Raising a lower bound with dressed operators: one B–C σ bond and one C–H σ bond of methylborane with the three bonds at B each 8° out of plane

Methylborane (CH₅B, SMILES CB), with the three bonds at B each 8° out of plane. Bond lengths in Å: C–B 1.56; C–H4 1.09. We keep 4 electrons in 4 atom-centred combinations of RHF/cc-pVDZ orbitals, and freeze the other 12. They are 1 = sp(C→H4), 2 = s(H4), 3 = sp(C→B), 4 = sp(B→C).

Let a_p and b_p remove an up and a down electron from orbital p, and E_pq = a_p†a_q + b_p†b_q. Then H = Σ h_pq E_pq + ½ Σ (pq|rs) (E_pq E_rs − δ_qr E_ps) is defined by these rounded integrals, with h_pq = h_qp and (pq|rs) = (qp|rs) = (rs|pq). Any others are set to zero. That can drop small repulsion integrals, apart from their mean field, which we add to h. With that and the rounding, this H is only a model of the active space. Energies are in millihartree.
h11 = −1911, h22 = −1494, h33 = −1920, h44 = −1352, h12 = −397, h13 = −146, h14 = −73, h23 = −59, h24 = −48, h34 = −441
(11|11) = 769, (11|22) = 485, (11|33) = 639, (11|44) = 364, (22|22) = 791, (22|33) = 372, (22|44) = 260, (33|33) = 803, (33|44) = 466, (44|44) = 634
(12|12) = 15, (13|13) = 65, (14|14) = 8, (23|23) = 6, (34|34) = 16
(11|12) = −3, (11|13) = 35, (11|14) = 22, (11|23) = 12, (11|24) = −3, (11|34) = −10, (22|12) = 25, (22|13) = 29, (22|14) = 19, (22|23) = −11, (33|12) = −26, (33|13) = 25, (33|14) = 8, (33|23) = 22, (33|24) = −6, (33|34) = 12, (44|12) = −4, (44|13) = 17, (44|14) = −12, (44|23) = 12, (44|24) = −10, (44|34) = 34
(12|13) = 8, (12|23) = −2, (12|34) = 2, (13|23) = −6, (13|24) = 2, (13|34) = 5, (14|34) = −2

E₀ is the lowest energy of this finite-basis H for 4 electrons with total spin 0. ⟨H⟩ is linear in the moments γ_pq = ⟨E_pq⟩ and Γ(pq|rs) = ⟨E_pq E_rs⟩ − δ_qr γ_ps, the spin-free one- and two-electron reduced density matrices (RDMs). As H is real, we can take the state to be real, with γ_pq = γ_qp and Γ(pq|rs) = Γ(rs|pq) = Γ(qp|sr). Minimizing ⟨H⟩ over all values of the moments that meet a chosen set of necessary conditions is a semidefinite program, and gives a lower bound (the variational 2-RDM method, or bootstrap).

Our operators are the excitations E_pq, the triplet excitations M_pq = √6 b_p†a_q, the singlet pairs S_pq = b_q a_p + b_p a_q, the triplet pairs T_pq = √6 a_q a_p, the hole pairs S† and T†, and c_p = √2 a_p and c†. The square roots only clear fractions. Averaging a state over all directions of its spin leaves γ and Γ unchanged, so we always do so, for trial states too. Then γ and Γ determine the averages of our operators' products. Normal ordering gives
⟨E_pq†E_rs⟩ = δ_pr γ_qs + Γ(qp|rs)
⟨M_pq†M_rs⟩ = 3δ_pr γ_qs − Γ(qp|rs) − 2Γ(qs|rp)
⟨S_pq†S_rs⟩ = Γ(pr|qs) + Γ(ps|qr)
⟨T_pq†T_rs⟩ = Γ(pr|qs) − Γ(ps|qr)
For holes, add 2δ_pq w_rs + 2δ_rs w_pq − δ_ps w_rq − δ_rq w_ps to each Γ(pq|rs), where w = δ − γ.

The N-representability conditions that we impose are:
- Sum rules, two for the number of electrons and one for the total spin: Σ γ_pp = 4, Σ_r Γ(pq|rr) = 3γ_pq and Σ_r Γ(pr|rq) = 0.
- Box bounds: 0 ≤ γ_pp ≤ 2, 0 ≤ Γ(pp|qq) ≤ 4, and any other γ is within ±1 and Γ within ±2.
- ⟨A†A⟩ ≥ 0 for each single operator A above.
- The square O†O has ⟨O†O⟩ ≥ 0 for every real combination O of the operators in a chosen basis, so that their moment matrix ⟨A†B⟩ is positive semidefinite. It has a block for each type of operator, and the constant 1 counts as type E. Complete blocks give the P (S, T), Q (S†, T†) and G (E, M) conditions.

This H is small enough to diagonalize, so we do that first. To make a trial state, we take the main kets of the exact lowest state, and optimize and round their amplitudes. This trial state, which we don't normalize, gives an upper bound. In its kets, pq creates the singlet pair a_p†b_q† + a_q†b_p†, and pp creates a_p†b_p†.
ψ = 100|12 33⟩ + 98|12 34⟩ + 92|11 34⟩ + 90|11 33⟩ + 79|22 33⟩ + 70|11 44⟩ + 69|22 34⟩ + 68|12 44⟩ + 45|22 44⟩ − 5|13 44⟩ + 4|14 33⟩ − 4|23 44⟩ − 3|11 22⟩ − 3|13 22⟩ + 3|13 24⟩ − 3|14 22⟩ + 3|24 33⟩
Its energy is U ≈ −5550.584, and its correlation energy, counted from the determinant of its most occupied natural orbitals, is 25. The orbitals hold 1.11, 0.89, 1.16 and 0.84 electrons. By the gap we mean U minus the lower bound, and by a gain or loss a rise or fall of the lower bound. We also solve with complete blocks beforehand, and use that bound and E₀ to judge our progress and decide when to stop.

We start with the operators that act only within orbitals {1, 2} or {3, 4}:
Complete blocks: c, c†
Block E: 1, E11, E12, E21, E22, E33, E34, E43, E44
Block M: M11, M12, M21, M22, M33, M34, M43, M44
Block S: all but S13, S14, S23 and S24
Block S†: all but S13†, S14†, S23† and S24†
Block T: T12, T34
Block T†: T12†, T34†
The bound is then −6129.

The solver's cost grows with the size of the moment matrix, so here we add dressed operators: fixed combinations of up to 7 terms, each of which takes only one row. To find candidates, we take the matrix that each block would have if it were complete, as 1 − θ times its value at the minimizer plus θ times its value in ψ. We search it for small submatrices with a negative eigenvalue, and round the lowest eigenvectors of the most promising. There are three ways to use each: imposing only its own square, adding it to the basis as one operator, so that it can mix with the others in its block, and adding each of its terms separately. Each way includes the one before. At each step we try each candidate as one operator, and keep the one that gains most. Afterwards we compare the three ways for the winner and a random sample of the others. Choices are made before rounding, and ties or very near ties are broken arbitrarily. Gains, losses and computed bounds follow from the rounded gaps, so a very small gain or loss shows as zero. Moments, matrix entries, weights and other diagnostics are each rounded from unrounded values, so they can disagree in the last digits, or show as zero when small. Numbers are computed in floating point unless they are called proved. Proved bounds are rounded outwards, and the windows between them come from the printed numbers, as do percentages. By the minimizer we mean the optimal moments, taken near their analytic centre if they aren't unique.

The dual solution is a certificate: it writes ⟨H⟩ as the bound plus nonnegative terms, such as weighted squares. A term's slack is its value in ψ, so the slacks add up to the gap and show where the bound, or ψ, falls short. In a tight certificate, an operator's square can therefore have a large weight only if the operator nearly annihilates ψ. A certificate's split into squares isn't unique, so squares that we quote in different places can come from different splits.

Step 1. The gap is 578. We try 28 candidates, and show 5.
Terms with most slack, taking at most one from each block: 63(2 − Γ(14|44)) has 125; 52(2 − Γ(22|23)) has 104.
The minimizer has Γ(14|44) = 2 (0.01 in ψ; coefficient −24 in ⟨H⟩, counting every term with this moment), Γ(11|44) = 0.97, Γ(14|41) = −0.41 and Γ(44|44) = 0.28. For O = S14 − S44,
⟨O†O⟩ = [Γ(11|44) + Γ(14|41)] + 2Γ(44|44) − 4Γ(14|44) = 0.56 + 0.56 − 8.00 = −6.88, against 1.0 in ψ.
θ | O | ⟨O†O⟩ | in ψ | gain from its square | as one operator | as separate terms
0 | E31 + E41 + 0.9 E14 + 0.8 E11 + 0.8 E22 − 0.8 E33 − 0.8 E44 | −37 | 0.3 | 102 | 240 | 372
0.7 | E31 + 0.9 E22 + 0.9 E41 − 0.8 E33 | −12 | 0.6 | 15 | 173 | 360
0.7 | S22 − 0.7 S11 − 0.7 S13 − 0.7 S23 + 0.7 S24 | −24 | 0.4 | 54 | 68 | 258
0 | S14 − S44 | −6.9 | 1.0 | 116 | 142 | 142
0.7 | T12† − T34† − 0.9 T23† − 0.7 T13† − 0.6 T24† | −22 | 0.2 | 34 | 40 | 40
We keep E31 + E41 + 0.9 E14 + 0.8 E11 + 0.8 E22 − 0.8 E33 − 0.8 E44. The operator E41 + 1.2 E31 puts an electron into the bonding combination of sp(B→C) and sp(C→B), φ4 + 1.2φ3 (where φ_p is orbital p), which already holds 1.99 electrons. So its square averages to only 0.019 in ψ, against 0.64 for E41 alone.

Step 2. The gap is 338. We try 27 candidates, and show 5.
Slack in each block or other part of the certificate, leaving out any that rounds to zero: box bounds 328, E 2, M 2, S 1, S† 1, c 1, c† 3.
Terms with most slack: 52(2 − Γ(22|23)) has 104; 19(2 + Γ(13|34)) has 38.
The off-diagonal moments that lower the minimizer's energy most, relative to ψ, are Γ(11|13) = −2 (−0.01 in ψ; coefficient 70 in ⟨H⟩), Γ(23|33) = −2 (−0.01 in ψ; coefficient 44 in ⟨H⟩) and Γ(13|44) = −1.96 (−0.04 in ψ; coefficient 34 in ⟨H⟩).
The minimizer has Γ(22|23) = 2 (0.00 in ψ; coefficient −22 in ⟨H⟩) and Γ(12|13) = −2 (−0.01 in ψ; coefficient 16 in ⟨H⟩). For A = S23†, B = S11† and C = S22†,
⟨A†A⟩ = 2 − γ22 − γ33 + Γ(22|33) + Γ(23|32) = 0.55
⟨A†B⟩ = 2Γ(12|13) = −4, ⟨B†B⟩ = 4 − 4γ11 + 2Γ(11|11) = 0.63
⟨A†C⟩ = −2γ23 + 2Γ(22|23) = 4.23, ⟨B†C⟩ = 2Γ(12|12) = 0.79, ⟨C†C⟩ = 4 − 4γ22 + 2Γ(22|22) = 0.99
So O = A + 0.7B − 0.7C has ⟨O†O⟩ = −11, against 0.5 in ψ.
θ | O | ⟨O†O⟩ | in ψ | gain from its square | as one operator | as separate terms
0.7 | E22 − 0.9 E21 − 0.8 E13 − 0.8 E31 | −12 | 0.7 | 31 | 114 | 128
0 | M34 − 0.9 M13 − 0.9 M33 + 0.8 M41 | −34 | 2.4 | 10 | 52 | 119
0.7 | M12 + M32 − 0.9 M31 + 0.8 M21 | −31 | 0.1 | 27 | 158 | 229
0 | S13 − 0.8 S22 + 0.7 S11 | −11 | 0.6 | 14 | 39 | 39
0 | S23† + 0.7 S11† − 0.7 S22† | −11 | 0.5 | 104 | 179 | 179
We keep S23† + 0.7 S11† − 0.7 S22†. To see why S11† and S22† go together, note that S11†|22 34⟩ = S22†|11 34⟩. These kets have amplitudes 69 and 92 in ψ, so they cancel in S11† − 0.75 S22†. Its square averages to 0.010 in ψ, against 0.62 for S11† alone.

Step 3. The gap is 159.3. We try 27 candidates, and show 5.
Terms with most slack: 15(2 + Γ(13|34)) has 30; 11(2 + Γ(22|24)) has 23.
The minimizer has Γ(13|33) = 2 (−0.02 in ψ; coefficient 50 in ⟨H⟩) and Γ(11|13) = −2 (−0.01 in ψ; coefficient 70 in ⟨H⟩). For A = M11, B = M13, C = M31 and D = M33,
⟨A†A⟩ = 3γ11 − 3Γ(11|11) = 1.78
⟨A†B⟩ = 3γ13 − 3Γ(11|13) = 6.14, ⟨B†B⟩ = 3γ33 − 2Γ(11|33) − Γ(13|31) = 1.66
⟨A†C⟩ = −3Γ(11|13) = 6, ⟨B†C⟩ = −3Γ(13|13) = 0.13, ⟨C†C⟩ = 3γ11 − 2Γ(11|33) − Γ(13|31) = 1.60
⟨A†D⟩ = −Γ(11|33) − 2Γ(13|31) = 0.18, ⟨B†D⟩ = −3Γ(13|33) = −6, ⟨C†D⟩ = 3γ13 − 3Γ(13|33) = −5.86, ⟨D†D⟩ = 3γ33 − 3Γ(33|33) = 1.72
So O = A − B − C − D has ⟨O†O⟩ = −41, against 6.5 in ψ.
θ | O | ⟨O†O⟩ | in ψ | gain from its square | as one operator | as separate terms
0.7 | E33 − 0.8 E13 − 0.8 E31 − 0.7 E34 − 0.6 E11 + 0.6 E14 − 0.6 E42 | −23 | 0.3 | 18.3 | 86.9 | 144.1
0 | M11 − M13 − M31 − M33 | −41 | 6.5 | 8.1 | 65.9 | 69.4
0.7 | S13 − 0.7 S33 + 0.6 S11 − 0.6 S14 − 0.5 S22 + 0.5 S34 | −23 | 0.2 | 15.1 | 62.9 | 79.1
0 | S13† + 0.9 S34† | −4.4 | 1.2 | 26.1 | 58.2 | 58.2
0.7 | T12 + 0.8 T23 − 0.6 T13 | −6.8 | 0.06 | 7.5 | 19.5 | 43.7
We keep E33 − 0.8 E13 − 0.8 E31 − 0.7 E34 − 0.6 E11 + 0.6 E14 − 0.6 E42. The operator E14 − 0.9 E13 takes an electron from the antibonding combination of sp(B→C) and sp(C→B), φ4 − 0.9φ3, which holds only 0.015 electrons. So its square averages to only 0.015 in ψ, against 0.38 for E14 alone.

Step 4. The gap is 72.4. We try 24 candidates, and show 6.
Slack by part: box bounds 48, E 15, M 2, S 1, S† 3, c† 3.
Off the diagonal, the energy is lowered most by Γ(24|44) = 2 (0.02 in ψ; coefficient −20 in ⟨H⟩), Γ(13|33) = −0.49 (−0.02 in ψ; coefficient 50 in ⟨H⟩) and Γ(13|44) = −0.57 (−0.04 in ψ; coefficient 34 in ⟨H⟩).
The minimizer has Γ(24|33) = 1.24 (0.04 in ψ; coefficient −12 in ⟨H⟩), Γ(22|33) = 1.08, Γ(23|32) = −0.46, Γ(23|34) = −0.39, Γ(33|44) = 0.57 and Γ(34|43) = 0.57. For O = T34 + 0.6 T23,
⟨O†O⟩ = [Γ(33|44) − Γ(34|43)] + 0.36[Γ(22|33) − Γ(23|32)] + 1.2[Γ(23|34) − Γ(24|33)] = 0.00 + 0.55 − 1.96 = −1.41, against 0.48 in ψ.
θ | O | ⟨O†O⟩ | in ψ | gain from its square | as one operator | as separate terms
0 | E24 + E42 + 0.9 E11 − 0.9 E44 − 0.6 E33 + 0.5 E22 | −19 | 1.0 | 15.3 | 44.6 | 50.2
0.7 | E44 − 0.9 E24 − 0.9 E42 − 0.8 E11 | −12 | 1.4 | 17.3 | 44.6 | 50.2
0.7 | M32 + 0.9 M21 + 0.8 M42 | −17 | 1.2 | 10.1 | 44.3 | 52.3
0 | T12 + 0.8 T14 − 0.6 T13 | −3.0 | 0.04 | 0.9 | 1.3 | 11.3
0 | T34 + 0.6 T23 | −1.4 | 0.48 | 2.4 | 5.3 | 5.3
0.7 | T12 + 0.8 T14 − 0.5 T13 − 0.3 T24 | −3.1 | 0.01 | 1.6 | 2.7 | 14.3
We keep E24 + E42 + 0.9 E11 − 0.9 E44 − 0.6 E33 + 0.5 E22. The sum E11 + E22 counts the electrons in sp(C→H4) and s(H4) together, and that number fluctuates much less than its parts: its variance is 0.0018 in ψ, against 0.41 for E22 alone.

Step 5. The gap is 27.75. We try 19 candidates, and show 5.
Slack by part: box bounds 8.0, single operators 0.4, E 11.0, M 1.4, S 0.6, S† 1.6, T 0.2, T† 0.2, c 0.6, c† 3.8.
Terms with most slack: the square of E31 + 0.93 E11 + 0.8 E22 − 2.66 + … with weight 32 has 8; 4.0(2 − Γ(12|32)) has 8; the square of c1† + 0.89 c2† + 0.76 c4† + 0.72 c3† with weight 74 has 3.8.
Off the diagonal, the energy is lowered most by γ14 = 0.10 (0.02 in ψ; coefficient −146 in ⟨H⟩), Γ(12|32) = 2 (0.00 in ψ; coefficient −4 in ⟨H⟩) and Γ(13|33) = −0.14 (−0.02 in ψ; coefficient 50 in ⟨H⟩).
The minimizer has Γ(13|34) = −0.48 (−0.04 in ψ; coefficient 10 in ⟨H⟩). For A = T34, B = T13 and C = T23,
⟨A†A⟩ = Γ(33|44) − Γ(34|43) = 0
⟨A†B⟩ = Γ(13|34) − Γ(14|33) = −0.51, ⟨B†B⟩ = Γ(11|33) − Γ(13|31) = 1.93
⟨A†C⟩ = Γ(23|34) − Γ(24|33) = −0.12, ⟨B†C⟩ = Γ(12|33) − Γ(13|32) = 1.69, ⟨C†C⟩ = Γ(22|33) − Γ(23|32) = 1.57
So O = A + 0.6B − 0.5C has ⟨O†O⟩ = −0.42, against 0.038 in ψ.
θ | O | ⟨O†O⟩ | in ψ | gain from its square | as one operator | as separate terms
0 | E12 − E23 − 0.4 E11 + 0.3 E24 − 0.2 E33 | −3.4 | 0.69 | 3.62 | 13.20 | 16.66
0.7 | E21 − E22 − 0.9 E32 | −3.0 | 0.40 | 6.73 | 8.85 | 8.85
0 | S13† − 0.9 S22† | −6.1 | 1.2 | 6.78 | 16.20 | 16.20
0 | T34 + 0.6 T13 − 0.5 T23 | −0.42 | 0.038 | 2.34 | 3.27 | 7.19
0 | T12† − 0.6 T24† − 0.5 T14† | −0.42 | 0.038 | 2.34 | 3.27 | 7.19
We keep S13† − 0.9 S22†.

Step 6. The gap is 11.55. We try 21 candidates, and show 4.
Terms with most slack: the square of c3† + 0.99 c4† + 0.95 c1† + 0.94 c2† with weight 55 has 3.5; the square of S13† + 0.62 S23† + 0.54 S22† + 0.53 S12† + … with weight 46 has 1.7; the square of E44 + 0.65 E33 + 0.45 E22 − 1.8 + … with weight 84 has 1.4.
Off the diagonal, the energy is lowered most by γ24 = 0.14 (0.03 in ψ; coefficient −96 in ⟨H⟩), Γ(13|33) = −0.10 (−0.02 in ψ; coefficient 50 in ⟨H⟩) and Γ(13|22) = −0.09 (−0.02 in ψ; coefficient 58 in ⟨H⟩).
The minimizer has Γ(24|43) = 0.29 (0.03 in ψ; coefficient 0 in ⟨H⟩) and Γ(23|44) = −0.12 (−0.02 in ψ; coefficient 24 in ⟨H⟩). For A = T34, B = T24 and C = T23,
⟨A†A⟩ = Γ(33|44) − Γ(34|43) = 0.00
⟨A†B⟩ = Γ(23|44) − Γ(24|43) = −0.41, ⟨B†B⟩ = Γ(22|44) − Γ(24|42) = 1.12
⟨A†C⟩ = Γ(23|34) − Γ(24|33) = −0.05, ⟨B†C⟩ = Γ(22|34) − Γ(23|42) = 1.29, ⟨C†C⟩ = Γ(22|33) − Γ(23|32) = 1.55
So O = A + 0.8B − 0.5C has ⟨O†O⟩ = −0.53, against 0.041 in ψ.
θ | O | ⟨O†O⟩ | in ψ | gain from its square | as one operator | as separate terms
0 | E21 + E41 − E42 − 0.9 E22 + 0.4 E31 − 0.3 E14 | −1.0 | 0.21 | 1.30 | 3.19 | 7.46
0.7 | E42 + 0.9 E22 − 0.9 E41 − 0.8 E21 + 0.6 E32 − 0.5 E31 | −0.86 | 0.041 | 1.87 | 3.31 | 9.39
0.7 | S14† − S22† + 0.5 S11† + 0.5 S13† − 0.4 S12† − 0.4 S23† | −1.1 | 0.06 | 1.42 | 2.68 | 2.68
0 | T34 + 0.8 T24 − 0.5 T23 | −0.53 | 0.041 | 1.56 | 1.83 | 2.10
We keep E42 + 0.9 E22 − 0.9 E41 − 0.8 E21 + 0.6 E32 − 0.5 E31. The operator E31 + 0.9 E41 puts an electron into the bonding combination of sp(C→B) and sp(B→C), φ3 + 0.9φ4, which already holds 1.99 electrons. So its square averages to only 0.016 in ψ, against 0.46 for E31 alone.

Step 7. The gap is 8.24. We try 23 candidates, and show 5.
Slack by part: E 2.9, M 1.0, S 0.4, S† 2.0, c† 1.9.
Terms with most slack: the square of c3† + 0.92 c4† + 0.87 c1† + 0.83 c2† with weight 43 has 1.9; the square of E22 − 0.56 E21 + 0.34 E12 − 0.36 + … with weight 52 has 1.0.
Off the diagonal, the energy is lowered most by γ24 = 0.09 (0.03 in ψ; coefficient −96 in ⟨H⟩), γ14 = 0.037 (0.021 in ψ; coefficient −146 in ⟨H⟩), Γ(13|31) = −0.671 (−0.642 in ψ; coefficient 65 in ⟨H⟩) and Γ(13|22) = −0.053 (−0.025 in ψ; coefficient 58 in ⟨H⟩).
The minimizer has Γ(13|31) = −0.671 (−0.642 in ψ; coefficient 65 in ⟨H⟩), Γ(24|42) = −0.404 (−0.378 in ψ; coefficient 0 in ⟨H⟩), γ11 = 1.105, γ22 = 0.895 and Γ(13|42) = −0.474. For O = E31 + 0.9 E42,
⟨O†O⟩ = [γ11 + Γ(13|31)] + 0.81[γ22 + Γ(24|42)] + 1.8Γ(13|42) = 0.434 + 0.398 − 0.853 = −0.021, against 0.013 in ψ.
θ | O | ⟨O†O⟩ | in ψ | gain from its square | as one operator | as separate terms
0.7 | E24 − 0.5 E11 − 0.5 E22 − 0.5 E23 + 0.5 E34 + 0.5 E44 + 0.4 E14 | −0.11 | 0.010 | 0.33 | 0.99 | 5.64
0 | E31 + 0.9 E42 | −0.021 | 0.013 | 0.48 | 2.53 | 4.83
0.7 | M34 + 0.6 M13 + 0.6 M23 + 0.4 M43 + 0.3 M44 | −0.23 | 0.025 | 0.08 | 1.33 | 1.73
0 | S24 − 0.8 S22 − 0.6 S23 + 0.5 S11 − 0.5 S33 + 0.5 S34 | −0.22 | 0.038 | 0.17 | 0.39 | 0.83
0 | S24† − S33† + 0.9 S14† + 0.7 S44† + 0.5 S11† + 0.4 S12† | −0.40 | 0.031 | 0.19 | 1.88 | 3.11
We keep E31 + 0.9 E42. Note that E31|11 34⟩ = −E42|12 33⟩. These kets have amplitudes 92 and 100 in ψ, so they cancel in E31 + 0.92 E42. Its square averages to 0.012 in ψ, against 0.46 for E31 alone.

Step 8. The gap is 5.71. We try 21 candidates, and show 4.
Slack by part: E 2.5, M 0.6, S 0.4, S† 1.4, T 0.1, T† 0.1, c† 0.6.
Terms with most slack: the square of E31 + 0.88 E42 + 0.8 E14 + 1.59 + … with weight 60 has 1.3; the square of S13† + 0.86 S23† + 0.19 S33† − 0.18 S44† + … with weight 48 has 0.9; the square of c3† + 0.94 c1† + 0.92 c4† + 0.87 c2† with weight 14 has 0.6.
Off the diagonal, the energy is lowered most by γ24 = 0.07 (0.03 in ψ; coefficient −96 in ⟨H⟩), γ14 = 0.039 (0.021 in ψ; coefficient −146 in ⟨H⟩) and Γ(13|44) = −0.061 (−0.037 in ψ; coefficient 34 in ⟨H⟩).
The minimizer has Γ(23|34) = −0.08 (−0.03 in ψ; coefficient 0 in ⟨H⟩) and Γ(24|33) = 0.08 (0.04 in ψ; coefficient −12 in ⟨H⟩). For A = T34, B = T23 and C = T24,
⟨A†A⟩ = Γ(33|44) − Γ(34|43) = 0.000
⟨A†B⟩ = Γ(23|34) − Γ(24|33) = −0.162, ⟨B†B⟩ = Γ(22|33) − Γ(23|32) = 1.59
⟨A†C⟩ = Γ(23|44) − Γ(24|43) = −0.073, ⟨B†C⟩ = Γ(22|34) − Γ(23|42) = 1.29, ⟨C†C⟩ = Γ(22|44) − Γ(24|42) = 1.09
So O = A + 0.5B − 0.5C has ⟨O†O⟩ = −0.064, against 0.0083 in ψ.
θ | O | ⟨O†O⟩ | in ψ | gain from its square | as one operator | as separate terms
0.7 | E24 − 0.8 E23 + 0.8 E34 − 0.7 E33 | −0.13 | 0.029 | 0.29 | 1.59 | 3.38
0.7 | M34 + 0.7 M13 + 0.7 M23 + 0.7 M43 | −0.37 | 0.037 | 0.26 | 1.18 | 1.27
0 | T34 + 0.5 T23 − 0.5 T24 | −0.064 | 0.0083 | 1.42 | 1.99 | 2.17
0.7 | T12† + 0.4 T13† + 0.4 T14† | −0.055 | 0.0045 | 1.58 | 1.99 | 2.17
We keep T34 + 0.5 T23 − 0.5 T24. The operator T24 − 0.9 T23 takes an electron from the antibonding combination of sp(B→C) and sp(C→B), φ4 − 0.9φ3, which holds only 0.015 electrons. So its square averages to only 0.035 in ψ, against 1.1 for T24 alone.

Step 9. The gap is 3.72. We try 27 candidates, and show 6.
Slack by part: E 1.98, M 0.39, S 0.26, S† 0.90, T 0.18, T† 0.01.
Off the diagonal, the energy is lowered most by γ24 = 0.049 (0.032 in ψ; coefficient −96 in ⟨H⟩), Γ(13|22) = −0.037 (−0.025 in ψ; coefficient 58 in ⟨H⟩), Γ(23|44) = −0.052 (−0.024 in ψ; coefficient 24 in ⟨H⟩) and γ23 = −0.004 (−0.009 in ψ; coefficient −118 in ⟨H⟩).
The minimizer has Γ(23|44) = −0.052 (−0.024 in ψ; coefficient 24 in ⟨H⟩) and Γ(23|43) = −0.013 (−0.002 in ψ; coefficient 0 in ⟨H⟩). For A = M33, B = M43, C = M32 and D = M42,
⟨A†A⟩ = 3γ33 − 3Γ(33|33) = 1.697
⟨A†B⟩ = −3Γ(33|34) = −1.730, ⟨B†B⟩ = 3γ33 − 2Γ(33|44) − Γ(34|43) = 1.770
⟨A†C⟩ = 3γ23 − 3Γ(23|33) = −0.023, ⟨B†C⟩ = −3Γ(23|43) = 0.040, ⟨C†C⟩ = 3γ22 − 2Γ(22|33) − Γ(23|32) = 1.06
⟨A†D⟩ = −2Γ(23|34) − Γ(24|33) = 0.016, ⟨B†D⟩ = 3γ23 − 2Γ(23|44) − Γ(24|43) = 0.061, ⟨C†D⟩ = −2Γ(22|34) − Γ(23|42) = −1.291, ⟨D†D⟩ = 3γ22 − 2Γ(22|44) − Γ(24|42) = 1.61
So O = A + B − 0.9C − 0.8D has ⟨O†O⟩ = −0.12, against 0.035 in ψ.
θ | O | ⟨O†O⟩ | in ψ | gain from its square | as one operator | as separate terms
0 | E13 + E23 + 0.9 E44 − 0.8 E11 + 0.8 E34 − 0.7 E22 + 0.2 E32 | −0.12 | 0.037 | 0.06 | 0.93 | 2.22
0 | M33 + M43 − 0.9 M32 − 0.8 M42 | −0.12 | 0.035 | 0.01 | 0.45 | 1.22
0.7 | M33 + M43 − 0.9 M32 + 0.8 M21 − 0.8 M22 − 0.8 M42 | −0.20 | 0.036 | 0.04 | 0.45 | 1.22
0 | S22 − 0.9 S23 + 0.8 S13 − 0.7 S11 | −0.094 | 0.020 | 0.18 | 0.42 | 0.60
0.7 | T12 − 0.2 T13 + 0.2 T23 | −0.013 | 0.0016 | 0.16 | 0.20 | 0.78
0.7 | T34† + 0.2 T14† + 0.2 T24† | −0.013 | 0.0016 | 0.16 | 0.18 | 0.73
We keep E13 + E23 + 0.9 E44 − 0.8 E11 + 0.8 E34 − 0.7 E22 + 0.2 E32. The operator E23 + 1.1 E13 puts an electron into the bonding combination of s(H4) and sp(C→H4), φ2 + 1.1φ1, which already holds 1.98 electrons. So its square averages to only 0.027 in ψ, against 0.64 for E23 alone.

Step 10. The gap is 2.792. We try 20 candidates, and show 6.
Terms with most slack: the square of E31 − 0.48 E13 + 0.39 E41 + 0.31 E42 + … with weight 132 has 1.0; the square of S11† − 0.86 S22† + 0.66 S33† − 0.25 S44† + … with weight 41 has 0.31.
The minimizer has Γ(13|34) = −0.060 (−0.045 in ψ; coefficient 10 in ⟨H⟩) and Γ(24|33) = 0.068 (0.040 in ψ; coefficient −12 in ⟨H⟩). For A = M34, B = M33, C = M41 and D = M42,
⟨A†A⟩ = 3γ44 − 2Γ(33|44) − Γ(34|43) = 0.826
⟨A†B⟩ = 3γ34 − 3Γ(33|34) = 1.183, ⟨B†B⟩ = 3γ33 − 3Γ(33|33) = 1.702
⟨A†C⟩ = −3Γ(14|34) = −0.052, ⟨B†C⟩ = −2Γ(13|34) − Γ(14|33) = 0.074, ⟨C†C⟩ = 3γ11 − 2Γ(11|44) − Γ(14|41) = 1.87
⟨A†D⟩ = −3Γ(24|34) = −0.044, ⟨B†D⟩ = −2Γ(23|34) − Γ(24|33) = −0.007, ⟨C†D⟩ = 3γ12 − 2Γ(12|44) − Γ(14|42) = 1.700, ⟨D†D⟩ = 3γ22 − 2Γ(22|44) − Γ(24|42) = 1.60
So O = A − 0.7B + 0.6C − 0.6D has ⟨O†O⟩ = −0.049, against 0.025 in ψ.
θ | O | ⟨O†O⟩ | in ψ | gain from its square | as one operator | as separate terms
0.7 | E24 − 0.61 E11 − 0.6 E22 + 0.6 E44 + 0.58 E33 + 0.55 E14 − 0.4 E23 | −0.028 | 0.0045 | 0.562 | 1.058 | 1.291
0 | M34 − 0.7 M33 + 0.6 M41 − 0.6 M42 | −0.049 | 0.025 | 0.197 | 0.440 | 0.734
0.7 | M34 − 0.7 M33 − 0.7 M42 + 0.55 M11 + 0.54 M21 − 0.5 M32 + 0.38 M41 | −0.094 | 0.014 | 0.276 | 0.649 | 0.873
0 | T12 − 0.5 T14 + 0.4 T13 | −0.020 | 0.011 | 0.351 | 0.579 | 0.954
0 | T34† − 0.5 T23† − 0.4 T24† | −0.020 | 0.011 | 0.351 | 0.568 | 0.860
0.7 | T34† − 0.5 T23† − 0.3 T13† − 0.2 T24† | −0.025 | 0.0027 | 0.524 | 0.775 | 1.252
We keep E24 − 0.61 E11 − 0.6 E22 + 0.6 E44 + 0.58 E33 + 0.55 E14 − 0.4 E23. The sum E33 + E44 counts the electrons in sp(C→B) and sp(B→C) together, and that number fluctuates much less than its parts: its variance is 0.0018 in ψ, against 0.42 for E33 alone.

Step 11. The gap is 1.734. We try 24 candidates, and show 5.
Slack by part: E 0.89, M 0.32, S 0.06, S† 0.21, T 0.17, T† 0.08.
Off the diagonal, the energy is lowered most by γ14 = 0.029 (0.021 in ψ; coefficient −146 in ⟨H⟩), Γ(13|13) = −0.009 (−0.004 in ψ; coefficient 65 in ⟨H⟩), Γ(23|33) = −0.013 (−0.005 in ψ; coefficient 44 in ⟨H⟩) and γ24 = 0.0346 (0.0324 in ψ; coefficient −96 in ⟨H⟩).
The minimizer has Γ(12|21) = 0.5834 (0.5805 in ψ; coefficient 15 in ⟨H⟩) and γ14 = 0.029 (0.021 in ψ; coefficient −146 in ⟨H⟩). For A = T12† and B = T24†,
⟨A†A⟩ = 6 − 3γ11 − 3γ22 + Γ(11|22) − Γ(12|21) = 0.0016
⟨A†B⟩ = 3γ14 + Γ(12|24) − Γ(14|22) = 0.097, ⟨B†B⟩ = 6 − 3γ22 − 3γ44 + Γ(22|44) − Γ(24|42) = 1.90
So O = A − 0.05B has ⟨O†O⟩ = −0.0034, against 0.00075 in ψ.
θ | O | ⟨O†O⟩ | in ψ | gain from its square | as one operator | as separate terms
0 | S22 − 0.8 S14 − 0.7 S12 + 0.6 S13 | −0.015 | 0.013 | 0.037 | 0.243 | 0.248
0 | S33† + 0.9 S14† + 0.7 S34† + 0.5 S13† + 0.4 S24† | −0.017 | 0.011 | 0.028 | 0.216 | 0.337
0 | T34 + 0.2 T13 − 0.2 T14 | −0.0041 | 0.0019 | 0.136 | 0.151 | 0.390
0 | T34 + 0.05 T13 | −0.0033 | 0.00075 | 0.247 | 0.341 | 0.341
0 | T12† − 0.05 T24† | −0.0034 | 0.00075 | 0.247 | 0.341 | 0.341
We keep T34 + 0.05 T13. Note that T34|13 44⟩ = T13|11 34⟩. These kets have amplitudes −5 and 92 in ψ, so they cancel in T34 + 0.054 T13. Its square averages to 0.00090 in ψ, against 0.0039 for T34 alone.

Step 12. The gap is 1.393. We try 22 candidates, and show 6.
Terms with most slack: the square of E33 + 0.94 E44 − 0.74 E31 − 1.45 + … with weight 101 has 0.46; the square of T12 + 0.58 T34 − 0.1 T23 + 0.1 T24 + … with weight 116 has 0.18.
The minimizer has Γ(12|41) = −0.013 (−0.001 in ψ; coefficient 0 in ⟨H⟩) and Γ(12|21) = 0.5833 (0.5805 in ψ; coefficient 15 in ⟨H⟩). For A = T12, B = T14 and C = T24,
⟨A†A⟩ = Γ(11|22) − Γ(12|21) = 0.0012
⟨A†B⟩ = Γ(11|24) − Γ(12|41) = 0.0385, ⟨B†B⟩ = Γ(11|44) − Γ(14|41) = 1.416
⟨A†C⟩ = Γ(12|24) − Γ(14|22) = 0.0208, ⟨B†C⟩ = Γ(12|44) − Γ(14|42) = 1.227, ⟨C†C⟩ = Γ(22|44) − Γ(24|42) = 1.107
So O = A − 0.3B + 0.3C has ⟨O†O⟩ = −0.0032, against 0.0030 in ψ.
θ | O | ⟨O†O⟩ | in ψ | gain from its square | as one operator | as separate terms
0 | E44 + 0.85 E34 − 0.75 E33 − 0.7 E32 − 0.66 E43 − 0.6 E42 − 0.1 E11 | −0.0071 | 0.0059 | 0.021 | 0.219 | 0.219
0.7 | E44 + 0.93 E34 − 0.83 E33 − 0.66 E43 − 0.33 E32 − 0.3 E42 − 0.12 E11 | −0.0050 | 0.0010 | 0.038 | 0.219 | 0.219
0 | S24 + 0.9 S11 − 0.8 S12 − 0.7 S14 − 0.5 S23 + 0.3 S13 | −0.030 | 0.0084 | 0.024 | 0.087 | 0.181
0.7 | S24 + 0.9 S11 − 0.81 S12 − 0.8 S14 − 0.65 S23 + 0.6 S13 | −0.037 | 0.0047 | 0.027 | 0.072 | 0.181
0 | T12 − 0.3 T14 + 0.3 T24 | −0.0032 | 0.0030 | 0.032 | 0.116 | 0.137
0.7 | T12 + 0.49 T24 − 0.47 T14 − 0.3 T23 + 0.29 T13 | −0.0068 | 0.0013 | 0.044 | 0.091 | 0.137
We keep E44 + 0.85 E34 − 0.75 E33 − 0.7 E32 − 0.66 E43 − 0.6 E42 − 0.1 E11. Note that E32|12 34⟩ = −E42|12 33⟩ and E32|13 24⟩ = −E42|12 33⟩. In ψ, |12 34⟩, |13 24⟩ and |12 33⟩ have amplitudes 98, 3 and 100, so they cancel in E32 + E42. Its square averages to 0.023 in ψ, against 0.38 for E32 alone.

With 12 dressed operators, the bound is −5551.758 and the gap is 1.174. We stop here, because little is left to gain in this way. The operators' squares alone would leave a gap of 373, and their separate terms (13 new operators) would leave 1.110.
For comparison, a greedy search with up to 12 plain operators picks these, with the gap after each: E13 → 400; E41 → 229.2; E23 → 72.0; E42 → 16.03; E31 → 8.72; E24 → 5.08; E32 → 2.570; E14 → 1.598; M42 → 1.370; M41 → 1.244; M13 → 1.178; T14 → 1.082.

Completing every block, which gives all of P, Q and G, would leave a gap of 0.896. Adding the T1 and T2 conditions as well, ⟨O†O + OO†⟩ ≥ 0 for every cubic O, would leave 0.159.

The sum-of-squares certificate for the conditions that we chose, rounded to rational numbers and verified in exact arithmetic, proves E₀ ≥ −5551.758. These are some of its main squares:
weight | operator | slack
589 | E22 + 0.42 E12 + 0.39 E44 − 1.71 + … | 0.05
272 | E44 + 0.58 E34 − 0.38 E43 − 0.54 + … | 0.13
94 | E33 − 0.62 E42 + 0.58 E13 − 0.57 E34 + … | 0.22
72 | M33 − 0.66 M34 + 0.64 M11 + 0.52 M43 + … | 0.02
33 | M12 + 0.71 M22 − 0.67 M21 − 0.65 M11 + … | 0.07
31 | S34† + 0.93 S33† + 0.66 S12† + 0.6 S11† + … | 0.05

With the trial state, we have proved −5551.758 ≤ E₀ ≤ −5550.583, a window of 1.175, or 4.7% of ψ's correlation energy. Our earlier diagonalization gave E₀ ≈ −5550.742, so the lower bound is off by 1.016 and the upper by 0.159.